A one-dimensional cluster A₂B₂C with contact forces

The real line holds two bosons A of mass 2, two bosons B of mass 1 and one particle C of mass 4. H = Σpᵢ²/2mᵢ + Σgᵢⱼδ(xᵢ − xⱼ) over ten pairs (ħ = 1), where g(AA) = −2, g(AB) = −1, g(AC) = 0, g(BB) = −4 and g(BC) = −1. Is A₂B₂C stable, and where is the bottom E of its spectrum?

Decimal bounds, including those on the margin of stability, are rounded outwards (lower ones down, upper ones up). Percentages come from the printed bounds.

A pair of reduced mass μ has the cusp exp(−κ|x|), with κ = −μg: κ(AA) = 2 × 1 = 2, κ(AB) = 1 × 2/3 = 2/3, κ(AC) = 0 × 4/3 = 0, κ(BB) = 4 × 1/2 = 2 and κ(BC) = 1 × 4/5 = 4/5. So A₂ is bound at −½ × 2 × 2 = −2, AB is bound at −½ × 2/3 × 1 = −1/3, B₂ is bound at −½ × 2 × 4 = −4 and BC is bound at −½ × 4/5 × 1 = −2/5.

Hall–Post: the internal kinetic energy is the sum of the pairs' relative ones with weights (mᵢ + mⱼ)/10, and each weight divides that pair's energy. That gives E ≥ −2/(2/5) − 4 × (1/3)/(3/10) − 4/(1/5) − 2 × (2/5)/(1/2) = −1397/45 ≥ −31.0445.

Barta: E is at least the least Hψ/ψ of any positive ψ. The product ψ of the ten cusps cancels every δ, and decays in each gap at the rate a = Σκ of the pairs spanning it. With vᵢ = −∂ᵢ ln ψ/mᵢ, the 16 orderings up to reflection have
ordering | a | v | Hψ/ψ = −Σ½mv² | probability, rounded to sum to 1
AABBC | 10/3, 8/3, 62/15, 8/5 | −5/3, 1/3, −22/15, 38/15, 2/5 | −562/75 | 0.2137
AABCB | 10/3, 8/3, 62/15, 62/15 | −5/3, 1/3, −22/15, 0, 62/15 | −938/75 | 0.0827
AACBB | 10/3, 8/3, 64/15, 62/15 | −5/3, 1/3, −2/5, 2/15, 62/15 | −294/25 | 0.0801
ABABC | 10/3, 92/15, 62/15, 8/5 | −5/3, −14/5, 1, 38/15, 2/5 | −842/75 | 0.0929
ABACB | 10/3, 92/15, 62/15, 62/15 | −5/3, −14/5, 1, 0, 62/15 | −406/25 | 0.0360
ABBAC | 10/3, 92/15, 74/15, 8/5 | −5/3, −14/5, 6/5, 5/3, 2/5 | −2366/225 | 0.0779
ABBCA | 10/3, 92/15, 74/15, 10/3 | −5/3, −14/5, 6/5, 2/5, 5/3 | −2366/225 | 0.0374
ABCAB | 10/3, 92/15, 92/15, 62/15 | −5/3, −14/5, 0, 1, 62/15 | −406/25 | 0.0242
ABCBA | 10/3, 92/15, 92/15, 10/3 | −5/3, −14/5, 0, 14/5, 5/3 | −3014/225 | 0.0150
ACABB | 10/3, 74/15, 64/15, 62/15 | −5/3, −2/5, 1/3, 2/15, 62/15 | −294/25 | 0.0433
ACBAB | 10/3, 74/15, 92/15, 62/15 | −5/3, −2/5, −6/5, 1, 62/15 | −334/25 | 0.0301
BAABC | 62/15, 92/15, 62/15, 8/5 | −62/15, −1, 1, 38/15, 2/5 | −3166/225 | 0.0749
BAACB | 62/15, 92/15, 62/15, 62/15 | −62/15, −1, 1, 0, 62/15 | −4294/225 | 0.0290
BABAC | 62/15, 92/15, 74/15, 8/5 | −62/15, −1, 6/5, 5/3, 2/5 | −334/25 | 0.0628
BACAB | 62/15, 92/15, 92/15, 62/15 | −62/15, −1, 0, 1, 62/15 | −4294/225 | 0.0098
BBAAC | 62/15, 64/15, 74/15, 8/5 | −62/15, −2/15, −1/3, 5/3, 2/5 | −294/25 | 0.0902
The least value, in BAACB and BACAB, proves E ≥ −4294/225 ≥ −19.0845. The probabilities go as 1/Πa, halved for ABCBA and BACAB with no separate mirror image, and averaging with their unrounded values gives E ≤ −11.6172.

The v need not be a gradient. Squaring ∂ᵢ + mᵢvᵢ proves E ≥ −max Σ½mv² whenever the separation speeds of two neighbours, before and after their exchange, add up to at least −2g: 4 for AA, 2 for AB, 0 for AC, 8 for BB and 2 for BC. The optimum rounds to this, with v reversed and negated in mirror images.
ordering | v | Σ½mv²
AABBC | −2.36, −0.36, −1.44, 2.56, 1.09 | 12.389
AABCB | −2.05, −0.05, −1.05, 0.36, 3.83 | 12.3499
AACBB | −1.76, 0.24, −0.36, 0.23, 4.23 | 12.3873
ABABC | −2.18, −2.53, 0.55, 2.22, 0.9 | 12.33955
ABACB | −1.86, −2.06, 0.94, 0.11, 3.43 | 12.37165
ABBAC | −2.13, −2.73, 1.27, 1.6, 0.62 | 12.3986
ABBCA | −2.01, −2.9, 1.1, 0.65, 1.63 | 12.352
ABCAB | −1.74, −2.12, 0.06, 0.89, 3.55 | 12.37535
ABCBA | −1.79, −2.45, 0, 2.45, 1.79 | 12.4107
ACABB | −1.57, −0.46, 0.14, 0.34, 4.34 | 12.3833
ACBAB | −1.58, −0.55, −0.73, 1.07, 3.96 | 12.35355
BAABC | −3.72, −1.37, 0.63, 1.94, 0.81 | 12.387
BAACB | −3.24, −1.04, 0.96, 0.06, 3.19 | 12.34725
BABAC | −3.83, −1.23, 0.9, 1.59, 0.56 | 12.40765
BACAB | −3.28, −0.9, 0, 0.9, 3.28 | 12.3784
BBAAC | −4.25, −0.25, −0.38, 1.62, 0.51 | 12.3515
In AACBB, for instance, AA has 2 × 2 = 4, AC has −0.6 + 0.6 = 0 with ACABB, CB has 0.59 + 1.41 = 2 with AABCB and BB has 2 × 4 = 8. Hence E ≥ −12.4107.

For an upper bound, let the rate in a gap depend freely on the two groups that it separates: a = 3.8 for A–AB₂C, 3.9 for B–A₂BC, 2.7 for C–A₂B₂, 3.8 for A₂–B₂C, 6.3 for AB–ABC, 5.5 for AC–AB₂, 4.4 for B₂–A₂C and 5 for BC–A₂B.
ordering | probability, rounded to sum to 1 | v | Σ½mv² | contacts Σga
AABBC | 0.1202 | −1.9, 0, −1.2, 2.3, 0.675 | 7.886 | −7.6 − 3.8 − 20 − 2.7 = −34.1
AABCB | 0.0832 | −1.9, 0, −1.2, 0.275, 3.9 | 12.09 | −7.6 − 3.8 − 5 − 3.9 = −20.3
AACBB | 0.0946 | −1.9, 0, −0.15, 0.5, 3.9 | 11.39 | −7.6 − 4.4 − 15.6 = −27.6
ABABC | 0.0725 | −1.9, −2.5, 0.65, 2.3, 0.675 | 10.71 | −3.8 − 6.3 − 5 − 2.7 = −17.8
ABACB | 0.0502 | −1.9, −2.5, 0.65, 0.275, 3.9 | 14.91 | −3.8 − 6.3 − 3.9 = −14
ABBAC | 0.0659 | −1.9, −2.5, 0.8, 1.4, 0.675 | 9.926 | −3.8 − 25.2 − 5.5 = −34.5
ABBCA | 0.0468 | −1.9, −2.5, 0.8, 0.425, 1.9 | 11.03 | −3.8 − 25.2 − 5.5 = −34.5
ABCAB | 0.0399 | −1.9, −2.5, 0, 1.2, 3.9 | 15.78 | −3.8 − 6.3 − 3.9 = −14
ABCBA | 0.0205 | −1.9, −2.5, 0, 2.5, 1.9 | 13.47 | −3.8 − 6.3 − 6.3 − 3.8 = −20.2
ACABB | 0.0654 | −1.9, −0.425, 0.55, 0.5, 3.9 | 12.00 | −4.4 − 15.6 = −20
ACBAB | 0.0456 | −1.9, −0.425, −0.8, 1.2, 3.9 | 13.34 | −5.5 − 6.3 − 3.9 = −15.7
BAABC | 0.0707 | −3.9, −1.2, 0.65, 2.3, 0.675 | 13.02 | −3.9 − 12.6 − 5 − 2.7 = −24.2
BAACB | 0.0489 | −3.9, −1.2, 0.65, 0.275, 3.9 | 17.22 | −3.9 − 12.6 − 3.9 = −20.4
BABAC | 0.0642 | −3.9, −1.2, 0.8, 1.4, 0.675 | 12.24 | −3.9 − 6.3 − 5.5 = −15.7
BACAB | 0.0194 | −3.9, −1.2, 0, 1.2, 3.9 | 18.09 | −3.9 − 3.9 = −7.8
BBAAC | 0.0920 | −3.9, −0.5, −0.55, 1.4, 0.675 | 10.90 | −15.6 − 4.4 − 11 = −31
The unrounded entries give E ≤ −12.0696, and sums of 3, 8 and 24 such functions, with identical particles told apart and then symmetrized, give −12.1060, −12.1716 and −12.1960 (3.9 s).

Against E ≤ −12.1960, relative gaps are 155% for Hall–Post, 56% for Barta and 1.4% for the unrounded v, whose bound is −12.3724 (50 ms). Uncertified, the optimum's multipliers (and the trial state) give probability 0.076 (0.103) to AABBC, 0.101 (0.095) to AACBB and 0.095 (0.093) to BBAAC, the trial state's three likeliest orderings, while ⟨δ⟩ is 2.40 (2.40) for AA, 1.73 (1.71) for AB, 1.29 (1.39) for AC, 2.37 (2.35) for BB and 1.75 (1.67) for BC.

The same bound on the fragments gives thresholds of at least −10.1386 for C + A₂B₂, at least −7.7232 for A₂ + B₂C, at least −7.3825 for A + AB₂C, at least −6.0001 for B₂ + A₂C, at least −5.4036 for AC + AB₂, at least −3.8767 for B + A₂BC, at least −3.6034 for BC + A₂B and at least −1.2040 for AB + ABC. So A₂B₂C is stable, by at least 2.0574, or about 17% of |E|.